Barta bounds for the 2sσ level of NH⁷⁺ at R = 2

An electron in ℝ³ has H = −½Δ − 7/r_A − 1/r_B in atomic units, with A and B fixed 2 apart. With ξ = (r_A+r_B)/2 and η = (r_B−r_A)/2, 2sσ is f(ξ)g(η), where f has one node and g has no node. We enclose its energy E without any integral.

Bounds are rounded outwards (lower ones down, upper ones up). Gaps come from the printed bounds.

For E = −(1/2)p², 2r_Ar_B(H−E) acts on fg as the sum of
X = −(ξ²−1)∂² − 2ξ∂ + p²(ξ²−1) − 16ξ and Y = −(1−η²)∂² + 2η∂ + p²(1−η²) − 12η.
X's second eigenvalue α and Y's lowest β grow with p and cancel at 2sσ, so α + β ≥ 0 at some p proves E ≥ −(1/2)p². Barta's inequality, applied between the nodes, keeps them within the ranges of Xf/f and Yg/g for trial functions with the right numbers of nodes. These ratios have poles unless Xf and Yg vanish at the nodes.

From below, take p = 3.618, t = (ξ−1)/(ξ+1) in [0,1), and f = (ξ+1)^(1.212) e^(−3.618ξ)h(t). Then Xf/f has the term (7.236×2.212 − 16)ξ ≥ 0.006032, and the rest is −9.9820 − 1.4689t − [t(1−t)²h″ + (1 − 14.048t − 1.424t²)h′]/h. Put h = (t−0.0707)exp(∫v dt) with v ≈ 0.0026, which makes Xf vanish at 0.0707. That makes the rest
4.1597 + 0.0007t − 0.0015t² − (7×10⁻⁶)t³,
whose turning and end values are 4.1597 at t = 0, 4.1598 at 0.25 and 4.1589 at 1. Adding the ξ term's 0.006032, α ≥ 4.164.
Put g = exp(∫v dη) with v = 4.083 − 0.154η. Then Yg/g = 13.0899 − 12η − 13.0899η² − (1−η²)(16.5169 − 1.2576η + 0.0237η²) + 2η(4.083 − 0.154η)
= −3.4270 − 2.5764η + 3.0952η² − 1.2576η³ + 0.0237η⁴,
whose turning and end values are 3.5260 at η = −1, −4.1414 at 0.78, −4.1397 at 0.92 and −4.1420 at 1. So β ≥ −4.142, α + β ≥ 0.022, and E ≥ −(1/2)(3.618)² ≥ −6.545. Here and below, coefficients are shown rounded, but each step and value uses the exact ones.

From above, take p = 3.55, and f = (ξ+1)^(1.25) e^(−3.55ξ)h(t). Then Xf/f has the term (7.1×2.25 − 16)ξ ≤ −0.025, and the rest is −10.125 − 1.563t − [t(1−t)²h″ + (1 − 13.7t − 1.5t²)h′]/h. Put h = (t−0.072)exp(∫v dt) with v ≈ −0.047, which makes Xf vanish at 0.072. That makes the rest
3.811 − 0.889t + 0.028t² − 0.002t³,
which runs from 3.811 at t = 0 to 2.947 at 1. Adding the ξ term's −0.025, α ≤ 3.79.
Put g = exp(∫v dη) with v = 5.91 − 2.01η. Then Yg/g = 12.603 − 12η − 12.603η² − (1−η²)(32.918 − 23.758η + 4.040η²) + 2η(5.91 − 2.01η)
= −20.316 + 23.578η + 12.256η² − 23.758η³ + 4.040η⁴,
whose turning and end values are −3.840 at η = −1, −26.172 at −0.41, −3.837 at 0.90 and −4.200 at 1. So β ≤ −3.83, α + β ≤ −0.04, and E ≤ −(1/2)(3.55)² ≤ −6.30.

At p = 3.618, α's floor 4.164 becomes −15.23 with the node 0.0707 at 0.0607 and 1.36 with the node 0.0707 at 0.0807. At p = 3.618, β's floor −4.142 becomes −12.31 without the coefficient 4.083 and −4.61 without the coefficient −0.154. Without (ξ+1)^(1.212), Xf/f would fall like −8.764ξ and give no bound.

Tuning p, the nodes and the polynomials in the two exponents, of the listed degrees in t and η, gives these bounds on E. It starts from a fit to the finite-difference results below. The slack is how far the floors lie under α and β at the true p.
degrees | lower | upper | gap/(−E) | slack under α, β | time
1, 0 | −11.0 | −1.7 | 142% | 0.0002, 8 | 90 ms
1, 1 | −6.55 | −4.79 | 27% | 0.0002, 0.04 | 80 ms
2, 2 | −6.54 | −6.37 | 2.6% | 1×10⁻⁶, 0.005 | 0.1 s
2, 3 | −6.534 | −6.514 | 0.31% | 1×10⁻⁶, 0.0007 | 0.1 s
3, 4 | −6.5330 | −6.5306 | 0.037% | <10⁻⁶, 0.0001 | 0.2 s
4, 6 | −6.53292 | −6.53279 | 0.0020% | <10⁻⁶, 5×10⁻⁵ | 0.2 s
5, 8 | −6.5329015 | −6.5328934 | 0.00012% | <10⁻⁶, 5×10⁻⁶ | 0.2 s

Finite differences, uncertified, give E ≈ −6.53290 and α = −β ≈ 4.142, with f vanishing at t ≈ 0.071. At degree 2, the best Yg/g touches its floor at 0.76 (weight 0.53) and 1.00 (weight 0.47), the weights being the Lagrange multipliers of the search for the highest floor. As a distribution these have ⟨η⟩ = 0.87 and ⟨η²⟩ = 0.78, against the true 0.87 and 0.78.